How much charge puts NaF¹⁹⁺'s 2pπ level at −625/18?

An electron in ℝ³ has H = −½Δ − λ(11/r_A + 9/r_B) in atomic units, with A and B fixed 0.12 apart. 2pπ is the lowest level with axial angular momentum 1. We enclose the coupling λ at which its energy is −625/18.

Bounds are rounded outwards (lower ones down, upper ones up), and the denominator ⟨P·WP⟩ is rounded down. Gaps come from the printed bounds.

Put ξ = (r_A+r_B)/0.12, η = (r_B−r_A)/0.12 and ψ = (x+iy)e^(−0.5ξ)P(ξ,η), with AB along z. Times 2r_Ar_B, the equation becomes LP = λWP, with W = 2.4ξ + 0.24η ≥ 2.16 and
LP = −(ξ²−1)(P_ξξ − P_ξ) − 4ξ(P_ξ − 0.5P) − (1−η²)(P_ηη − 0.25P) + 4ηP_η.
L is symmetric for the weight [(ξ²−1)(1−η²)]e^(−ξ), under which ξ and η are independent, with ⟨ξ⟩ = 7/2, ⟨ξ²⟩ = 15, ⟨ξ³⟩ = 155/2, ⟨ξ⁴⟩ = 473, ⟨η²⟩ = 1/5, ⟨η⁴⟩ = 3/35, ⟨η⁶⟩ = 1/21 and ⟨η⁸⟩ = 1/33.

λ is the lowest eigenvalue of this problem, and Temple's bound needs a floor ρ under the second. The values of 1/λ are the eigenvalues of the attraction relative to −½Δ + 625/18. For one charge Z they are (3/25)Z times 1/2 (once), 1/3, 1/4, …, from hydrogen's levels at m = 1. By Weyl's inequality, the sum's second is at most A's second plus B's first. So 1/λ₂ ≤ (33/25)(1/3) + (27/25)(1/2), and ρ = 50/49 will do. Adding the two top ones already gives λ ≥ 5/6.

L acts as
L(1) = 0.25 + 2ξ − 0.25η²,
L(η) = 4.25η + 2ξη − 0.25η³,
L(ξ) = −1 − 3.75ξ + 3ξ² − 0.25ξη²,
L(η²) = −2 + 10.25η² + 2ξη² − 0.25η⁴,
so P = 80 + ξ + 4η + 2η² has LP = 15 + 156.25ξ + 17η + 3ξ² + 8ξη + 0.5η² + 3.75ξη² − η³ − 0.5η⁴ and WP = 192ξ + 19.2η + 2.4ξ² + 9.84ξη + 0.96η² + 4.8ξη² + 0.48η³.
Then ⟨P·LP⟩/⟨P·WP⟩ ≈ 51685.47/60334.55, the mean, is between 0.85664 and 0.85665, so λ ≤ 0.85665. The residual f = LP − 0.86WP is
15 − 8.87ξ + 0.488η + 0.936ξ² − 0.4624ξη − 0.3256η² − 0.378ξη² − 1.4128η³ − 0.5η⁴.
Averaged over η, f² is about 221.82 − 266.39ξ + 107.95ξ² − 16.746ξ³ + 0.87610ξ⁴, and its exact coefficients give ⟨f²⟩ ≤ 25.3. The variance is at most ⟨f²/W⟩/⟨P·WP⟩, and W ≥ 2.16 puts that under 25.3/(2.16×60334.55) ≤ 0.000195. Temple's bound, mean − variance/(ρ − mean), is λ ≥ 0.85664 − 0.000195/(50/49 − 0.85665) ≥ 0.8554.

Goerisch's device recovers what W ≥ 2.16 wastes: for any polynomial w, ⟨f²/W⟩ ≤ 2⟨fw⟩ − ⟨Ww²⟩ + ⟨(f−Ww)²⟩/2.16. From 11.8 at w = 0, the best w of degrees (0,1) in ξ and η gives 9.31 (λ ≥ 0.85569), (1,2) gives 5.61 (λ ≥ 0.85607), (1,4) gives 5.60 (λ ≥ 0.85607), (2,6) gives 3.53 (λ ≥ 0.85628) and (4,8) gives 2.66 (λ ≥ 0.85637).

At w = 0, dropping any term but the 80 from 80 + ξ + 4η + 2η² leaves [0.8529, 0.8569] without 4η, [0.8528, 0.8569] without ξ and [0.8544, 0.8567] without 2η².

Lehmann's method maximizes Temple's bound over all P of given degrees in ξ and η, still with ρ = 50/49. The small w has the same degrees as P, and the large w, which the gap refers to, one more in ξ and two more in η. Each row raises whichever degree turns out to help more.
degrees | λ ≥ (small w) | λ ≥ (large w) | λ ≤ | gap/λ | time
(0,0) | 0.8510 | 0.8546 | 0.8572 | 0.30% | 2 ms
(1,0) | 0.8527 | 0.8554 | 0.8570 | 0.19% | 3 ms
(1,1) | 0.85517 | 0.85607 | 0.85669 | 0.072% | 10 ms
(1,2) | 0.85615 | 0.85636 | 0.85665 | 0.034% | 10 ms
(2,2) | 0.856482 | 0.856537 | 0.856624 | 0.010% | 20 ms
(3,2) | 0.856571 | 0.856589 | 0.856620 | 0.0036% | 40 ms
(4,2) | 0.856599 | 0.856606 | 0.856619 | 0.0015% | 60 ms
(5,2) | 0.8566100 | 0.8566131 | 0.8566183 | 0.00061% | 80 ms

By scaling, charges 11 and 9 at the distance 0.12λ have the energy (−625/18)/λ². By the virial theorem, distance times energy falls as they part, so NaF¹⁹⁺ at 0.12 has 2pπ below (−625/18)/0.856619 ≤ −40.53.